Ground-state bootstrap of two coupled Kerr oscillators with three-photon driving

Bosonic modes a and b have, with no cut-off on the number of quanta,
  H = a†²a² + a†a − 0.25(a†³ + a³) + b†²b² + b†b − 0.25(b†³ + b³) − (a†b† + ab).
Bound its lowest eigenvalue E₀ on both sides.

Bounds, including derived ones, are rounded outwards (lower ones down, upper ones up). Widths and growth factors come from the printed numbers, and keep two significant digits.

H conserves a†a − b†b modulo 3. Means are taken in a ground state, averaged over all phase rotations that fix H, (a, b) → (b, a) and complex conjugation, so they are real. The equations of motion are
  [a, H] = 2a†a² − 0.75a†² + a − b†
  [b, H] = 2b†b² − 0.75b†² − a† + b
Stationarity, ⟨[O, H]⟩ = 0, gives
  O = ab: 2⟨a†a²b⟩ + 2⟨b†ab²⟩ − 0.75⟨b†a²⟩ − 0.75⟨b†²a⟩ − ⟨a†a⟩ + 2⟨ab⟩ − ⟨b†b⟩ − 1 = 0
  O = a³: 6⟨a†a⁴⟩ − 2.25⟨a†²a²⟩ + 9⟨a³⟩ − 3⟨b†a²⟩ − 4.5⟨a†a⟩ − 1.5 = 0
  O = b³: 6⟨b†b⁴⟩ − 2.25⟨b†²b²⟩ − 3⟨b†²a⟩ + 9⟨b³⟩ − 4.5⟨b†b⟩ − 1.5 = 0
No operator lowers the ground energy, so ⟨O†[H, O]⟩ ≥ 0:
  O = a: −2⟨a†²a²⟩ + 0.75⟨a³⟩ − ⟨a†a⟩ + ⟨ab⟩ ≥ 0
  O = a†: 2⟨a†²a²⟩ − 0.75⟨a³⟩ + 5⟨a†a⟩ − ⟨ab⟩ + 1 ≥ 0
  O = a†a: 2.25⟨a³⟩ + ⟨ab⟩ ≥ 0
  O = a†b: 2⟨a†²b†a²b⟩ − 2⟨a†b†²ab²⟩ − 0.75⟨b†a³b⟩ + 0.75⟨a†ab³⟩ + ⟨a†a²b⟩ + 4⟨a†b†ab⟩ − ⟨b†ab²⟩ − 2⟨b†²b²⟩ + 0.75⟨b³⟩ + 2⟨ab⟩ ≥ 0

For a short certificate, H equals −0.86 + Σ v†Gv, where the positive pivots of G's Gaussian elimination show that it is a sum of squares:
  v = (ab, b†b, a†a, 1), G = [0.658, 0, 0, −0.52; 0, 0.34, −0.329, −0.01896; 0, −0.329, 0.321, 0.017; −0.52, −0.01896, 0.017, 0.43104], pivots ≈ 0.66, 0.34, 0.0026, 0.018
    v†Gv = 0.321a†²a² + 0.34b†²b² + 0.355a†a − 0.52(a†b† + ab) + 0.30208b†b + 0.43104
  v = (a², b†², b, a†), G = [0.679, 0, 0, −0.25; 0, 0.00398, −0.043, 0.023; 0, −0.043, 0.498, −0.268; −0.25, 0.023, −0.268, 0.237], pivots ≈ 0.68, 0.0040, 0.033, 6.5×10⁻⁴
    v†Gv = 0.679a†²a² + 0.00398b†²b² − 0.25(a†³ + a³) + 0.023(a†b² + b†²a) − 0.043(b†³ + b³) + 0.237a†a − 0.268(a†b† + ab) + 0.51392b†b + 0.24496
  v = (b², a, b†), G = [0.65602, −0.023, −0.207; −0.023, 0.408, −0.212; −0.207, −0.212, 0.184], pivots ≈ 0.66, 0.41, 6.2×10⁻⁴
    v†Gv = 0.65602b†²b² − 0.023(a†b² + b†²a) − 0.207(b†³ + b³) + 0.408a†a − 0.212(a†b† + ab) + 0.184b†b + 0.184
So E₀ ≥ −0.86.

By themselves, squares O†O with O above degree 2 add nothing, since their leading terms can't cancel. They count in the rows that impose both ⟨O†O⟩ ≥ 0 and ⟨O†[H, O]⟩ ≥ 0. The table has the least and greatest ⟨H⟩ that the constraints allow, for all O up to a degree, from exactly checked semidefinite duals. The width between them is relative to 0.617, the best upper bound's gain over the best coherent state, whose energy is about −0.013.

constraints | free moments | lower | upper | width | seconds
squares only | 8 | −0.780 | none | — | 0.02
both, degree 2 | 12 | −0.780 | −0.294 | 0.79 | 0.05
both, degree 3 | 29 | −0.6308 | −0.562 | 0.11 | 0.1
both, degree 4 | 52 | −0.62972514 | −0.6297173 | 1.3×10⁻⁵ | 0.6
both, degree 5 | 78 | −0.629724517 | −0.629724510 | 1.1×10⁻⁸ | 3

A trial state with 30 oscillator states a mode gives E₀ ≤ −0.629724516. With constraints left out at degree 4, each bound's distance from the opposite end of the best interval, [−0.629724517, −0.629724516], grows by the factor in brackets:

restriction | lower | upper
O above degree 2 only annihilates | −0.679 (×79000) | −0.391 (×33000)
O above degree 2 has at most one creation operator | −0.63043 (×1100) | −0.610 (×2700)
no O above degree 2 mixes modes | −0.6331 (×5400) | −0.499 (×18000)
⟨O†[H, O]⟩ ≥ 0 only to degree 3, stationarity kept | −0.629737 (×20) | −0.62951 (×30)
⟨O†O⟩ only to degree 3 | −0.63009 (×590) | −0.619 (×1500)

With ⟨H⟩ at most the trial state's energy, the constraints bound other means, beside uncertified values.

mean of | certified at degree 4 | an optimum with squares only
a†a | [0.27309, 0.27310] | 0.40
a†²a² | [0.09107, 0.09108] | 0.16
a†b† + ab | [1.08872, 1.08874] | 1.45
a†b†ab | [0.30276, 0.30278] | 0.56

The best coherent state, rounded to a = 0.4 and b = 0.4, gives E₀ ≤ −0.012. On the Fock states |0, 0⟩, |0, 3⟩, |1, 1⟩, |2, 2⟩, |3, 0⟩,
  H = [0, −0.25√6, −1, 0, −0.25√6; −0.25√6, 9, 0, 0, 0; −1, 0, 2, −2, 0; 0, 0, −2, 8, 0; −0.25√6, 0, 0, 0, 9],
and the vector (1, 0.06, 0.48, 0.11, 0.06) gives E₀ ≤ −0.556. The ratio ⟨a†²a²⟩/⟨a†a⟩² is in [1.2210, 1.2213], so the quanta are bunched. The covariance of a†a and b†b is positive, in [0.22817, 0.22821].